28 free fermions in a polyomino of 13 squares

· · · A · ·
· B C D E F
G H I J K ·
L M · · · ·

A to M are unit squares. Spinless fermions fill the lowest 28 levels λₙ of the continuum −∇² in their union, which has hard walls. Bound each level and the total energy. Is Weyl's two-term formula a bound?

Bounds are rounded outwards (lower ones down, upper ones up). Gaps and percentages come from the printed numbers.

With area 13, the Li–Yau bound on the sum is 2π×28²/13 ≥ 378.9. Cutting the region into rectangles, and freeing each side that isn't entirely wall, lowers every level. A rectangle's levels are π² times the sum of (half-waves/length)² along x and y:

piece | size | hard on | levels/π²
A | 1×1 | left, right, top | 1 + (1/2)² = 5/4; too high: 1 + (3/2)² = 13/4
B | 1×1 | left, top | (1/2)² + (1/2)² = 1/2; (1/2)² + (3/2)² = 5/2; (3/2)² + (1/2)² = 5/2; too high: (3/2)² + (3/2)² = 9/2
CDEIJK | 3×2 | bottom | 0 + (1/4)² = 1/16; (1/3)² + (1/4)² = 25/144; (2/3)² + (1/4)² = 73/144; 0 + (3/4)² = 9/16; (1/3)² + (3/4)² = 97/144; (2/3)² + (3/4)² = 145/144; 1 + (1/4)² = 17/16; 0 + (5/4)² = 25/16; 1 + (3/4)² = 25/16; (1/3)² + (5/4)² = 241/144; (4/3)² + (1/4)² = 265/144; (2/3)² + (5/4)² = 289/144; (4/3)² + (3/4)² = 337/144; 1 + (5/4)² = 41/16; (5/3)² + (1/4)² = 409/144; too high: 0 + (7/4)² = 49/16
F | 1×1 | right, bottom, top | (1/2)² + 1 = 5/4; too high: (3/2)² + 1 = 13/4
GHLM | 2×2 | left, bottom | (1/4)² + (1/4)² = 1/8; (1/4)² + (3/4)² = 5/8; (3/4)² + (1/4)² = 5/8; (3/4)² + (3/4)² = 9/8; (1/4)² + (5/4)² = 13/8; (5/4)² + (1/4)² = 13/8; (3/4)² + (5/4)² = 17/8; (5/4)² + (3/4)² = 17/8; too high: (1/4)² + (7/4)² = 25/8

Hard partitions raise every level:

piece | size | levels/π²
A, B, F | 1×1 | 1 + 1 = 2; too high: 1 + 2² = 5
CDEIJK | 3×2 | (1/3)² + (1/2)² = 13/36; (2/3)² + (1/2)² = 25/36; (1/3)² + 1 = 10/9; 1 + (1/2)² = 5/4; (2/3)² + 1 = 13/9; 1 + 1 = 2; (4/3)² + (1/2)² = 73/36; (1/3)² + (3/2)² = 85/36; (2/3)² + (3/2)² = 97/36; (4/3)² + 1 = 25/9; (5/3)² + (1/2)² = 109/36; 1 + (3/2)² = 13/4; (5/3)² + 1 = 34/9; (4/3)² + (3/2)² = 145/36; (1/3)² + 2² = 37/9; 2² + (1/2)² = 17/4; too high: (2/3)² + 2² = 40/9
GHLM | 2×2 | (1/2)² + (1/2)² = 1/2; (1/2)² + 1 = 5/4; 1 + (1/2)² = 5/4; 1 + 1 = 2; (1/2)² + (3/2)² = 5/2; (3/2)² + (1/2)² = 5/2; 1 + (3/2)² = 13/4; (3/2)² + 1 = 13/4; (1/2)² + 2² = 17/4; 2² + (1/2)² = 17/4; too high: (3/2)² + (3/2)² = 9/2

Crouzeix–Raviart levels μₙ on triangles of diameter at most h give 1/λₙ ≤ 1/μₙ + (0.1893h)² (Liu). This proves λ₃₀ ≥ 38.5, which lets the Lehmann–Goerisch method turn 29 piecewise polynomial Ritz functions into lower bounds. Level by level, there are four lower bounds and two upper ones:

n | ≥ cut | ≥ enclosing 6×4 box | ≥ Liu | ≥ Lehmann | ≤ Ritz | ≤ partitioned
1 | 0.61 | 0.89 | 2.74 | 2.7552 | 2.7554 | 3.57
2 | 1.23 | 1.71 | 3.89 | 3.9175 | 3.9176 | 4.94
3 | 1.71 | 2.74 | 5.32 | 5.3373 | 5.3374 | 6.86
4 | 4.93 | 3.08 | 7.54 | 7.5889 | 7.5890 | 10.97
5 | 5.00 | 3.56 | 9.01 | 9.0906 | 9.0907 | 12.34
6 | 5.55 | 4.93 | 10.37 | 10.4492 | 10.4493 | 12.34
7 | 6.16 | 5.00 | 11.03 | 11.1130 | 11.1132 | 12.34
8 | 6.16 | 5.82 | 12.07 | 12.1522 | 12.1523 | 14.26
9 | 6.64 | 6.64 | 13.56 | 13.6609 | 13.6611 | 19.74
10 | 9.93 | 6.85 | 13.82 | 13.9050 | 13.9051 | 19.74
11 | 10.48 | 7.47 | 14.95 | 15.0610 | 15.0611 | 19.74
12 | 11.10 | 8.01 | 16.76 | 16.8731 | 16.8732 | 19.74
13 | 12.33 | 9.32 | 17.82 | 17.9787 | 17.9788 | 19.74
14 | 12.33 | 9.93 | 19.60 | 19.7392 | 19.7393 | 20.02
15 | 15.42 | 10.14 | 21.25 | 21.5224 | 21.5226 | 23.31
16 | 15.42 | 10.48 | 21.68 | 21.8986 | 21.8988 | 24.68
17 | 16.03 | 10.96 | 22.14 | 22.3912 | 22.3914 | 24.68
18 | 16.03 | 12.33 | 23.85 | 24.1308 | 24.1310 | 26.60
19 | 16.51 | 12.33 | 24.70 | 24.9621 | 24.9624 | 27.42
20 | 18.16 | 12.40 | 25.14 | 25.4559 | 25.4562 | 29.89
21 | 19.80 | 14.05 | 26.59 | 26.9127 | 26.9131 | 32.08
22 | 20.97 | 14.25 | 28.05 | 28.3930 | 28.3934 | 32.08
23 | 20.97 | 15.42 | 29.35 | 29.6964 | 29.6971 | 32.08
24 | 23.09 | 15.69 | 31.21 | 31.6857 | 31.6867 | 37.29
25 | 24.67 | 15.90 | 31.60 | 32.0184 | 32.0196 | 39.76
26 | 24.67 | 16.51 | 32.42 | 32.8493 | 32.8510 | 40.58
27 | 25.29 | 16.72 | 34.20 | 34.7363 | 34.7392 | 41.95
28 | 28.03 | 17.88 | 35.29 | 35.8115 | 35.8173 | 41.95

Below, bracketing sums the cut and partitioned columns, and the finer Liu row and the last row sum theirs. The other rows are separate runs. Rows with a polynomial degree use Lehmann–Goerisch and Ritz, on meshes that are plain or graded towards the re-entrant corners. Liu's totals are compared with the last upper bound.

method | size | total ≥ | total ≤ | gap/upper | time
bracketing | 5 and 5 pieces | 379 | 651 | 42% | –
Liu, h = 0.35 | 584 edges | 473.7 | – | 14% | 80 ms
Liu, h = 0.088 | 9824 edges | 545.9 | – | 1.1% | 1.9 s
degree 2 | 169 functions | no bound, as Ritz value 29 is 40.44 | 584.2 | – | 20 ms
degree 3 | 409 functions | 537 | 555 | 3.2% | 70 ms
degree 3, graded | 919 functions | 544.6 | 553.5 | 1.6% | 0.1 s
degree 5, graded | 4101 functions | 552.086 | 552.104 | 0.0033% | 0.5 s

With perimeter 20, Weyl's (13λ − 20√λ)/(4π) = n − 1/2 gives 3.26, 4.83, 6.27, 7.63, 8.95, 10.2, 11.5, 12.7, 14.0, 15.2, 16.4, 17.6, 18.7, 19.9, 21.1, 22.2, 23.4, 24.5, 25.7, 26.8, 27.9, 29.1, 30.2, 31.3, 32.4, 33.6, 34.7, 35.8. It is over 0.6% too high for n = 1, 2, 3, 7, 8, 9, 10, 11, 12, 13, 14, 16, 17, 18, 19, 20, 21, 22, 23, 25 and 26 and over 0.6% too low for n = 5, 6, 15 and 24, so it bounds the levels from neither side. Its total is 566.